Ground-state positivity for the transverse-field Ising model on a graph of five sites and five bonds

Each site has a spin ½ with Pauli matrices X, Y, Z, and a string is a product of these. Without a trial state, bound ⟨O⟩ from below in every ground state, for
  (a) H = −Z₁Z₂ − Z₂Z₃ − 2Z₂Z₄ − 2Z₂Z₅ − 3Z₄Z₅ − X₁ − 4X₂ − X₃ − 4X₄ − 4X₅
    O = X₄
  (b) H = Z₁Z₂ + Z₂Z₃ + Z₂Z₄ + Z₂Z₅ + 4Z₄Z₅ − 3X₁ − 2X₂ − 3X₃ − 2X₄ − 2X₅
    O = −Z₄Z₅
  (c) H = Z₁Z₂ + Z₂Z₃ + Z₂Z₄ + Z₂Z₅ + Z₄Z₅ − X₁ − X₂ − X₃ − X₄ − X₅
    O = X₃
  (d) H = Z₁Z₂ + 2Z₂Z₃ + 3Z₂Z₄ + 3Z₂Z₅ + 2Z₄Z₅ − 2X₁ − 2X₂ − X₃ − 3X₄ − 2X₅
    O = −Z₂Z₃

Lower bounds are rounded down. Percentages come from the rounded numbers as printed.

(a) No operator A can lower a ground state's energy E₀, so ⟨A†[H, A]⟩ = ⟨A†(H − E₀)A⟩ ≥ 0. Write Re for the Hermitian part. Squares have nonnegative means in any state. Take
  A₁ = 9Z₄ − 5iY₄
    [H, A₁] = 20Z₂X₄ + 30X₄Z₅ + 72iY₄ − 40Z₄
    Re(A₁†[H, A₁]) = −720 + 100Z₂Z₄ + 150Z₄Z₅ + 848X₄
  A₂ = 3X₄ + Z₂Z₄ − 3Z₄Z₅ + iZ₂Y₄ + 3iY₄Z₅
    A₂†A₂ = 29 − 6Z₂Z₄ − 18Z₄Z₅ − 16X₄
Let W = Re(A₁†[H, A₁]) + 8A₂†A₂, and compare it with O term by term:
operator | coefficient in W | in 720·O
X₄ | 848 + 8·(−16) = 720 | 720
Z₂Z₄ | 100 + 8·(−6) = 52 | 0
Z₄Z₅ | 150 + 8·(−18) = 6 | 0
1 | −720 + 8·29 = −488 | 0
So 720·O = W + 488 − 52Z₂Z₄ − 6Z₄Z₅. As ⟨W⟩ ≥ 0 and no string's mean exceeds 1 in size, ⟨O⟩ ≥ (488 − 52 − 6)/720 = 43/72 ≥ 0.5972.

Numerically (uncertified) the mean is 0.853, of which the bound proves 70%.

(b) A commutator with H has mean 0 in any eigenstate. Take
  A₁ = 8Y₄ + 6iX₄Z₅ − iZ₂X₄ + 6iZ₄
    [H, A₁] = −16iZ₂X₄ − 4Z₂Y₄Z₅ − 70Y₄ − 64iX₄Z₅ + 4Y₂X₄ − 32iZ₄ − 24X₄Y₅
    Re(A₁†[H, A₁]) = −1120 − 82Z₂Z₄ − 64Z₂Z₅ − 928Z₄Z₅ + 24Z₂X₄Z₅ + 4X₂ + 676X₄ + 144X₅ − 144Y₄Y₅ + 24Y₂Y₄
  A₂ = Z₂Z₄Y₅ − 6X₄Y₅ − 7iZ₅
    [H, A₂] = 28Y₅ − 8iZ₂Y₄Y₅ − 4iZ₂Z₄Z₅ − 2iZ₄X₅ + 12iZ₂X₄X₅ − 8iZ₂X₅ + 4iY₂Z₄Y₅ + 24iX₄Z₅
    Re(A₂†[H, A₂]) = 8Z₂Z₄ − 344X₄ + 344X₅ − 74Z₂Z₅ − 8Z₄Z₅ + 48Z₂X₄Z₅ + 4X₂ − 24Y₂Y₄
  A₃ = 11Z₄Z₅ + 3Z₂Z₄ + 2Z₂Z₅ + 7X₅ − 12iZ₄Y₅
    A₃†A₃ = 327 + 66Z₂Z₅ + 44Z₂Z₄ − 264X₅ + 180Z₄Z₅ − 6Z₂Z₄X₅
  i[H, Y₄Z₅]/2 = Z₂X₄Z₅ + 4X₄ + 2Z₄Z₅ − 2Y₄Y₅, whose mean is 0
  i[H, Z₄Y₅]/2 = Z₂Z₄X₅ + 4X₅ − 2Y₄Y₅ + 2Z₄Z₅, whose mean is 0
Let W = Re(A₁†[H, A₁]) + Re(A₂†[H, A₂]) + 2A₃†A₃ − 83(i[H, Y₄Z₅]/2) + 11(i[H, Z₄Y₅]/2):
operator | in W | in 720·O
Z₄Z₅ | −928 − 8 + 2·180 − 83·2 + 11·2 = −720 | −720
Z₂Z₄ | −82 + 8 + 2·44 = 14 | 0
Z₂Z₅ | −64 − 74 + 2·66 = −6 | 0
Z₂X₄Z₅ | 24 + 48 − 83 = −11 | 0
X₂ | 4 + 4 = 8 | 0
X₄ | 676 − 344 − 83·4 = 0 | 0
X₅ | 144 + 344 + 2·(−264) + 11·4 = 4 | 0
Y₄Y₅ | −144 − 83·(−2) + 11·(−2) = 0 | 0
Y₂Y₄ | 24 − 24 = 0 | 0
Z₂Z₄X₅ | 2·(−6) + 11 = −1 | 0
1 | −1120 + 2·327 = −466 | 0
So 720·O = W + 466 − 14Z₂Z₄ + 6Z₂Z₅ + 11Z₂X₄Z₅ − 8X₂ − 4X₅ + Z₂Z₄X₅. Thus ⟨O⟩ ≥ (466 − 14 − 6 − 11 − 8 − 4 − 1)/720 = 211/360 ≥ 0.5861.

Numerically the mean is 0.688, of which the bound proves 85%.

(c) Take
  A₁ = 4Z₃ − 3iY₃
    [H, A₁] = −6Z₂X₃ + 8iY₃ − 6Z₃
    Re(A₁†[H, A₁]) = −48 − 18Z₂Z₃ + 50X₃
  A₂ = 2 + 3Z₂Z₃ − 2iZ₂Y₃
    A₂†A₂ = 17 + 12Z₂Z₃ − 12X₃
Let W = 2Re(A₁†[H, A₁]) + 3A₂†A₂:
operator | in W | in 64·O
X₃ | 2·50 + 3·(−12) = 64 | 64
Z₂Z₃ | 2·(−18) + 3·12 = 0 | 0
1 | 2·(−48) + 3·17 = −45 | 0
So 64·O = W + 45. As ⟨W⟩ ≥ 0, ⟨O⟩ ≥ 45/64 ≥ 0.7031.

Numerically the mean is 0.853, of which the bound proves 82%.

(d) Take
  A₁ = 9X₃ − 5iZ₂Y₃
    [H, A₁] = 36iZ₂Y₃ − 20X₃ + 20Y₂Y₃ − 10Z₂Z₃
    Re(A₁†[H, A₁]) = −360 − 424Z₂Z₃ + 100X₂ + 50X₃
  A₂ = 4Z₂Z₃ + 3X₂ − 4iY₂Z₃ − iZ₂Y₃
    A₂†A₂ = 42 − 32X₂ − 8X₃ + 24Z₂Z₃ − 6Y₂Y₃ + 8X₂X₃
  i[H, Z₂Y₃]/2 = 2X₃ − 2Y₂Y₃ + Z₂Z₃, whose mean is 0
Let W = Re(A₁†[H, A₁]) + 3A₂†A₂ − 9(i[H, Z₂Y₃]/2):
operator | in W | in 361·O
Z₂Z₃ | −424 + 3·24 − 9 = −361 | −361
X₂ | 100 + 3·(−32) = 4 | 0
X₃ | 50 + 3·(−8) − 9·2 = 8 | 0
Y₂Y₃ | 3·(−6) − 9·(−2) = 0 | 0
X₂X₃ | 3·8 = 24 | 0
1 | −360 + 3·42 = −234 | 0
So 361·O = W + 234 − 4X₂ − 8X₃ − 24X₂X₃. Thus ⟨O⟩ ≥ (234 − 4 − 8 − 24)/361 = 198/361 ≥ 0.5484.

Numerically the mean is 0.660, of which the bound proves 83%.